¹²⁷Sn in the d5/2–g7/2–s1/2–d3/2–h11/2 shell model with a contact force

¹²⁷Sn is modelled as 27 neutrons outside an inert ¹⁰⁰Sn core, in the finite basis of the orbits 1d5/2, 0g7/2, 2s1/2, 1d3/2 and 0h11/2 at ε = 0, 0.2, 2.4, 2.6 and 3 MeV. They interact only through the contact force −C b³ δ(r₁ − r₂), for oscillator orbitals of length b, with C = 80 MeV. Bound the ground-state energy E, the lowest of 14,677 levels.

Bounds are rounded outwards (lower ones down, upper ones up). Gaps come from the printed numbers, and each set of other percentages is rounded to sum to 100%, counting any unlisted rest.

Some diagonal elements of the interaction V, in MeV:
s1/2–s1/2, J = 0: −2.56
s1/2–d3/2, J = 1, 2: 0, −0.48
s1/2–h11/2, J = 5, 6: −0.38, 0
d3/2–d3/2, J = 0, 2: −1.86, −0.37
d3/2–h11/2, J = 4…7: 0, −0.17, 0, −0.51
h11/2–h11/2, J = 0, 2, 4, 6, 8, 10: −3.79, −0.93, −0.49, −0.31, −0.20, −0.11
Between J = 0 pairs in d5/2, g7/2, s1/2, d3/2, h11/2, V ≈ [−2.80, −1.45, −1.04, −2.28, −1.68; −1.45, −3.06, −0.74, −1.18, −3.24; −1.04, −0.74, −2.56, −0.85, −0.85; −2.28, −1.18, −0.85, −1.86, −1.37; −1.68, −3.24, −0.85, −1.37, −3.79].

Average over all determinants of (d5/2)⁶ (g7/2)⁸ (s1/2)² (d3/2)⁴ (h11/2)⁷. Pair counts times means of the unrounded V are 15·(−0.5595) for d5/2–d5/2, 48·(−0.2094) for d5/2–g7/2, 12·(−0.3000) for d5/2–s1/2, 24·(−0.4662) for d5/2–d3/2, 42·(−0.1981) for d5/2–h11/2, 28·(−0.4375) for g7/2–g7/2, 16·(−0.1839) for g7/2–s1/2, 32·(−0.2094) for g7/2–d3/2, 56·(−0.3306) for g7/2–h11/2, 1·(−2.5599) for s1/2–s1/2, 8·(−0.3000) for s1/2–d3/2, 14·(−0.1730) for s1/2–h11/2, 6·(−0.6216) for d3/2–d3/2, 28·(−0.1981) for d3/2–h11/2 and 21·(−0.3443) for h11/2–h11/2. With Σε = 37.8, this centroid gives E ≤ −68.04.

H is the sum over 351 pairs of V + (ε₁ + ε₂)/26, whose lowest eigenvalues are at least −9.030 (J = 0⁺), −3.054 (J = 2⁺), −2.763 (J = 0⁺), −1.723 (J = 0⁺), −1.705 (J = 4⁺), −1.117 (J = 2⁺) and −0.989 (J = 9⁻). So E ≥ 351·(−9.030) ≥ −3169.53. By Sasaki's bound one pair state holds at most (27 − 1)/2 = 13 pairs, so filling the multiplets gives E ≥ 13·(−9.030) + 65·(−3.054) + 13·(−2.763) + 13·(−1.723) + 117·(−1.705) + 65·(−1.117) + 65·(−0.989) ≥ −710.60.

Minimizing ⟨H⟩ over two-body density matrices that obey necessary conditions gives a lower bound. Coupled to good angular momentum, the matrix has 160 entries. D, Q and G require ⟨O†O⟩ ≥ 0 for O = aa, a†a† and a†a, and T1 and T2 require ⟨O†O + OO†⟩ ≥ 0 for a†a†a† and a†a†a, in blocks labelled by the rank and parity of O. Where a row's optimum clearly violates a block not yet imposed, one is named.
conditions | blocks, largest size | E ≥ | gap | violated eigenvalue | time
D | 17, 9 | −3169.21 | 32962% | G(1⁺): −23 | 70 ms
DQ | 34, 9 | −147.68 | 749% | G(1⁺): −0.52 | 0.1 s
DG | 37, 14 | −81.59 | 44% | Q(0⁺): −0.69 | 0.2 s
DQG | 54, 14 | −80.99 | 38% | T2(11/2⁻): −0.0099 | 0.3 s
+T1 | 81, 37 | −80.99 | 38% | T2(11/2⁻): −0.0099 | 2 s
+T2 | 112, 118 | −80.92 | 37% | – | 22 s
From above, Hartree–Fock (0.2 s) gives −69.38 and diagonalization in the better parity sector (7,226 states, 3 s) gives −77.42. So −80.92 ≤ E ≤ −77.42 MeV, with the lower bound from the +T2 row, whose own certificate isn't printed. Gaps to that upper bound are shares of 9.38 MeV, the trial state's gain below the centroid.

In the trial state, the DQG certificate's squares make up its gap of 3.57 MeV (G 98%, Q 2%). Of its 20 G blocks, these matter most. Listed, from unrounded values, are the lowest eigenvalue at the DQ optimum, the MeV lost if the block is dropped, its squares' value in the trial state, and the main transitions in its leading square.
block | eigenvalue | loss | value | transitions
(1⁺) | −0.52 | 5.5 | 0.57 | 42% h11/2→h11/2, 29% d5/2→d5/2, 7% d3/2→d5/2
(3⁺) | −0.52 | 0.28 | 0.36 | 39% h11/2→h11/2, 28% d5/2→d5/2, 8% d3/2→d3/2
(5⁺) | −0.52 | 0.058 | 0.56 | 77% h11/2→h11/2, 19% d5/2→d5/2
(7⁺) | −0.52 | 0.049 | 0.46 | 80% h11/2→h11/2, 20% g7/2→g7/2
(2⁻) | −0.46 | 0.0072 | 0.24 | 78% h11/2→g7/2, 22% g7/2→h11/2
(3⁻) | −0.46 | 0.0054 | 0.21 | 62% h11/2→d5/2, 19% h11/2→g7/2, 14% d5/2→h11/2

The orbits' occupations (uncertified), and the number of pairs in the fullest J = 0 state, with I the total spin:
optimum | d5/2 | g7/2 | s1/2 | d3/2 | h11/2 | pairs | ⟨I²⟩
DQ | 5.22 | 6.89 | 1.66 | 3.31 | 9.92 | 10.68 | −304.8
DQG | 5.64 | 7.42 | 1.68 | 3.39 | 8.88 | 2.80 | 0.0
+T1 | 5.64 | 7.42 | 1.68 | 3.39 | 8.88 | 2.80 | 0.0
+T2 | 5.63 | 7.41 | 1.67 | 3.37 | 8.93 | 2.81 | 0.01
Hartree–Fock | 6.00 | 8.00 | 2.00 | 4.00 | 7.00 | 1.00 | 33.4
diagonalization | 5.70 | 7.52 | 1.71 | 3.45 | 8.62 | 2.27 | 35.8
The +T2 optimum is still no state, as an odd number of nucleons has ⟨I²⟩ ≥ 3/4.

With ⟨H⟩ ≤ −77.42 added, the last rung proves that the lowest state has, on average, 4.28 to 6.00 nucleons in d5/2, 5.94 to 8.00 in g7/2, 0.17 to 2.00 in s1/2, 1.56 to 4.00 in d3/2 and 7.21 to 11.03 in h11/2.